The best shape of cluster for the Hubbard model on the rectangular lattice at n = 1

Spin-½ electrons move on an infinite two-dimensional lattice. The bond vectors, in the lattice basis, are of two types:
  α (chains): (1,0), with t = 1
  β (between chains): (0,1), with t = 0.8
Each site has four bonds.

  H = −Σ_bonds t T_ij + Σ_sites (U/2) q_i²,

with T_ij = Σ_σ (c†_iσ c_jσ + h.c.) and q_i = n_i − 1. Here U = 12. There is n = 1 electron per site, and e is the ground-state energy per site.

Which of these clusters of five sites gives the highest lower bound on e? Sites are named by position, so 10 is the site at (1,0).
  (a) 00 01 02 03 10
  (b) 00 01 02 10 20
  (c) 00 01 10 20 21
  (d) 00 01 02 10 12
  (e) 01 02 10 11 21
  (f) 01 10 11 12 21
  (g) 01 10 11 21 31
  (h) 00 01 02 10 11
  (i) 00 01 10 11 20

Bounds are rounded outwards (lower ones down, upper ones up). Gaps come from the printed numbers.

Averaging a ground state over the lattice's symmetries keeps its energy and gives equivalent terms equal means. So if a cluster operator h has the same total coefficient, for each type of term, as one cell of H, then e = ⟨h⟩, which is at least the lowest level λ of h over all sectors of particle number and Sᶻ. Particle–hole symmetry makes a chemical potential unnecessary. A cluster's means refer to the lowest state of h, or to a mixture if there are several. A cell has one α bond and one β bond, so with the sites numbered as listed, equal weights are:
cluster | bonds | shape | weight of a bond (α, β) | of a site
(a) | α 15, β 12 23 34 | path | 1, 1/3 | 1/5
(b) | α 14 45, β 12 23 | path | 1/2, 1/2 | 1/5
(c) | α 13 34, β 12 45 | path | 1/2, 1/2 | 1/5
(d) | α 14 35, β 12 23 | path | 1/2, 1/2 | 1/5
(e) | α 14 45, β 12 34 | tree | 1/2, 1/2 | 1/5
(f) | α 13 35, β 23 34 | star | 1/2, 1/2 | 1/5
(g) | α 13 34 45, β 23 | tree | 1/3, 1 | 1/5
(h) | α 14 25, β 12 23 45 | 4-ring, one dangling site | 1/2, 1/3 | 1/5
(i) | α 13 24 35, β 12 34 | 4-ring, one dangling site | 1/3, 1/2 | 1/5

Upper bounds come from trial states. Uncorrelated sites, filled at random so as to minimize just the on-site terms, have energy 0. A Hartree–Fock state in a doubled cell (local spins up to 0.48, hardly any net spin) gives e ≤ −0.2661. Separate strips holding 7/8 of the bonds, in matrix-product states of bond dimension 120, give e ≤ −0.2819. A gap is the distance from a lower bound to −0.2819, relative to the energy 0.2819 gained over the uncorrelated sites.

N lists the particle numbers in one optimal mixture, with uncertified probabilities.
cluster | equal weights | optimized weights | gap | N | seconds
(a) | −1.3305 | −0.8754 | 211% | 4 (0.024), 5 (0.952), 6 (0.024) | 0.1
(b) | −0.8844 | −0.7353 | 161% | 5 (0.995), others (0.005) | 0.1
(c) | −0.8680 | −0.7678 | 172% | 5 | <0.1
(d) | −0.9170 | −0.8502 | 202% | 5 | <0.1
(e) | −0.8413 | −0.6085 | 116% | 5 (0.997), others (0.003) | 0.2
(f) | −0.7494 | −0.4602 | 63% | 5 | 0.1
(g) | −1.0697 | −0.6245 | 122% | 4 (0.03), 5 (0.94), 6 (0.03) | 0.2
(h) | −0.7954 | −0.6708 | 138% | 4 (0.04), 5 (0.92), 6 (0.04) | 0.2
(i) | −0.6613 | −0.5539 | 96% | 4 (0.02), 5 (0.96), 6 (0.02) | 0.1

Cluster (f) is best after optimization, while with equal weights (i) is best. More bonds do not settle it: (h) has 5, against 4 in (f). Reweighting helps (a) most, by 0.4551.

The weights of (a) round to
  h = −T_15 − 0.75 T_12 − 0.04 T_23 − 0.01 T_34 + 4.79 q_1² + 0.27 q_2² + 0.02 q_3² + 0.92 q_5².
With 0, 1, 2, … electrons the lowest levels are about 6.00, 0.86, −0.56, −0.840, −0.874, −0.876, −0.874, −0.840, −0.56, 0.86, 6.00. The proved minimum gives e ≥ −0.8760. A separate certificate, not shown, has less rounded coefficients, and its own minimum over all particle numbers gives −0.8754.

The weights of (i) round to
  h = −0.47 T_13 − 0.2 T_24 − 0.33 T_35 − 0.18 T_12 − 0.62 T_34 + 0.65 q_1² + 0.44 q_2² + 3.88 q_3² + 1.05 q_4² − 0.02 q_5².
The levels are about 6.00, 1.90, 0.55, −0.11, −0.555, −0.554, −0.555, −0.11, 0.55, 1.90, 6.00. The proved minimum gives e ≥ −0.5550. A separate certificate with less rounded coefficients gives −0.5539.

For (f), h is the sum over rows of the coefficient times the average of the operators.
operators | equal share | mean at equal shares (uncertified) | optimized coefficient, rounded
q_i², total 6:
  q_1², q_5² | 2/5 | 0.08 | 0.68
  q_2², q_4² | 2/5 | 0.05 | 0.2
  q_3² | 1/5 | 0.21 | 5.12
The terms that leave no choice add −(T_13 + T_35)/2 − 0.8(T_23 + T_34)/2.
The levels are about 6.00, 0.72, 0.04, −0.24, −0.37, −0.460, −0.37, −0.24, 0.04, 0.72, 6.00. The proved minimum gives e ≥ −0.4602. Equal weights let ⟨q_3²⟩ exceed ⟨q_2²⟩ by 0.16, and the optimum brings both to about 0.08.

The gap 0.1783 of (f) splits among the terms of H by the difference of their uncertified means:
term | coefficient per site | mean in the bound | in the best trial state | part of the gap
T_ij on α bonds | −1 | 0.564 | 0.381 | 0.183
T_ij on β bonds | −0.8 | 0.483 | 0.197 | 0.229
q_i² | 6 | 0.082 | 0.043 | −0.234

Two shapes can share H, each adding its own λ. Pairing (f) with (a), (b), (c), (d), (e), (g), (h) or (i) gains nothing at this precision.

Result: −0.4602 ≤ e ≤ −0.2819, a gap of 63%. The lower bound comes from cluster (f), as worked above. The best mean-field energy found, −0.2661, is too high by 0.0158 to 0.1941.

With U tripled, the optimized bounds become (a) −0.2965, (b) −0.2566, (c) −0.2619, (d) −0.2912, (e) −0.1930, (f) −0.1321, (g) −0.1978, (h) −0.2440 and (i) −0.1889, so the lead is unchanged.